Zero-range trimers of two neutrons in a spin singlet and a ¹²Be core

Two neutrons in a spin singlet and a ¹²Be core are at rest in the continuum, with orbital angular momentum L = 0. Units are MeV and fm, with ħ²/2m = 20.74 and 1.74. The n–¹²Be and n–n pairs have zero-range s-wave forces, which act only while the third particle's wave number q is below Λ = 1.2. The scattering length is a₁ = −3, −10, −20, ∞, 50, 15 or 6 for the first, with a₂ = −18.7. Enclose the trimers' energies E = −B.

Bounds and ranges are rounded outwards (lower ends down, upper ends up), with λ and each entry of Schur's maximum rounded up. Percentage excesses come from the printed bounds.

Counting levels. Below the dimer threshold, the number of levels under −B equals the number of eigenvalues above 1 of the Skorniakov–Ter-Martirosian kernel K(q, q′) on 0 < q < Λ (Birman–Schwinger). With k = ħ²/2m, a pair ij and its spectator l have kinetic energy κp² + νq², where κ = kᵢ + kⱼ and ν = kₗ + kᵢkⱼ/κ, and d(q) is the pair's inverse scattering amplitude. Passing a particle k from a pair κ to a pair κ′ contributes w/(π sin φ) times the Legendre function Q₀(z) = artanh(1/z), where sin φ = k/√(κκ′) and w counts the exchanges:
n–¹²Be has κ = 22.48 and ν ≈ 22.35, so d₁(q) = √(0.9940q² + 0.04448B) − 1/a₁;
n–n has κ = 41.48 and ν = 12.11, so d₂(q) = √(0.2919q² + 0.02411B) − 1/a₂;
w = 1 and sin φ ≈ 0.07740 give K₁₁ ≈ 4.112 Q₀[(22.48q² + 22.48q′² + B)/(3.48qq′)]/√(d₁(q) d₁(q′));
w = √2 and sin φ ≈ 0.6792 give K₁₂ ≈ 0.6628 Q₀[(41.48q² + 22.48q′² + B)/(41.48qq′)]/√(d₁(q) d₂(q′)).
K is symmetric, and its other blocks vanish. These decimals are rounded, and everything is calculated from the unrounded κ, ν and sin φ.

Scale invariance. At B = 1/a = 0 and without the cut-off, each block multiplies q^(is − 1/2) by 2w sinh(φs)/[s sin 2φ cosh(πs/2)], with q measured in units of √κ. At s = 0 these form the matrix [1.0040, 2.1182; 2.1182, 0], whose top eigenvalue is at most λ = 2.679. It falls to 1 at s₀ ∈ [1.10437, 1.10438], so when every a is infinite there is an Efimov tower, with energy ratios tending to exp(2π/s₀) ≈ 295.7. Since Q₀ is positive and falls as B grows, Schur's test rules out levels below −B if d(q) ≥ λq√(ν/κ) for all q < Λ. Take a₁ = −20. The worst q is Λ, so B ≤ max of κ(λΛ√(ν/κ) + 1/a)² − νΛ², that is of 192 and 101.

Sharper tests. A trace of K² or K⁴ below 1 also excludes levels. For two-sided bounds, K is interpolated at n Gauss points on each of about 6 panels (more at shallower depths). Analyticity bounds the error in the Hilbert–Schmidt norm by a δ ∝ 3⁻ⁿ, and no eigenvalue moves by more. For the lowest level:
test | B ≥ | B ≤ | its excess over the best lower bound | time
Schur's test | – | 192 | 17951% | <0.01 s
tr K² < 1 | – | 2.24 | 111% | 0.07 s
tr K⁴ < 1 | – | 1.26 | 18% | 0.08 s
n = 7, δ ≈ 0.089 | 0.56 | 1.9 | 79% | 0.1 s
n = 10, δ ≈ 0.0033 | 1.04 | 1.09 | 2.5% | 0.1 s
n = 14, δ ≈ 4.1×10⁻⁵ | 1.0633 | 1.0640 | 0.034% | 0.1 s
n = 19, δ ≈ 1.7×10⁻⁷ | 1.063642 | 1.063648 | 0.00056% | 0.2 s
At that level K's largest eigenvalues in size are about 1.000, −0.616, 0.209, −0.136 and 0.046; all but the 1 are slack in the traces. The leading eigenvector is 62% n–¹²Be and 38% n–n. As the depth below threshold shrinks, the three highest eigenvalues rise (uncertified; the trace runs over all, unrounded):
depth | first | second | third | tr K²
100 | 0.0678 | 0.00054 | 6.5×10⁻⁶ | 0.006363
10 | 0.4631 | 0.0358 | 0.00344 | 0.2970
1 | 1.012 | 0.2149 | 0.0482 | 1.483
0.1 | 1.319 | 0.4409 | 0.1478 | 2.703
0.01 | 1.416 | 0.5720 | 0.2379 | 3.306
0.0001 | 1.436 | 0.6167 | 0.2886 | 3.512
1×10⁻⁶ | 1.436 | 0.6175 | 0.2901 | 3.518

The spectrum, with n = 19 (14 for the last column) and up to five levels. Depths are measured from the threshold.
a₁ | threshold B | depths of the levels | any other is shallower than
−3 | 0 | none found | 3×10⁻⁸
−10 | 0 | [0.7800, 0.7801] | 3×10⁻⁸
−20 | 0 | [1.063, 1.064] | 3×10⁻⁸
∞ | 0 | [1.391, 1.392]; [4.238×10⁻⁵, 4.240×10⁻⁵] | 3×10⁻⁸
50 | 0.008992 | [1.526, 1.527]; [0.001980, 0.001981] | 9×10⁻⁷
15 | 0.09991 | [1.801, 1.802] | 1×10⁻⁵
6 | 0.6244 | [2.215, 2.216] | 6×10⁻⁵
At a₁ = −10 and −20 the trimer is Borromean, as no pair binds.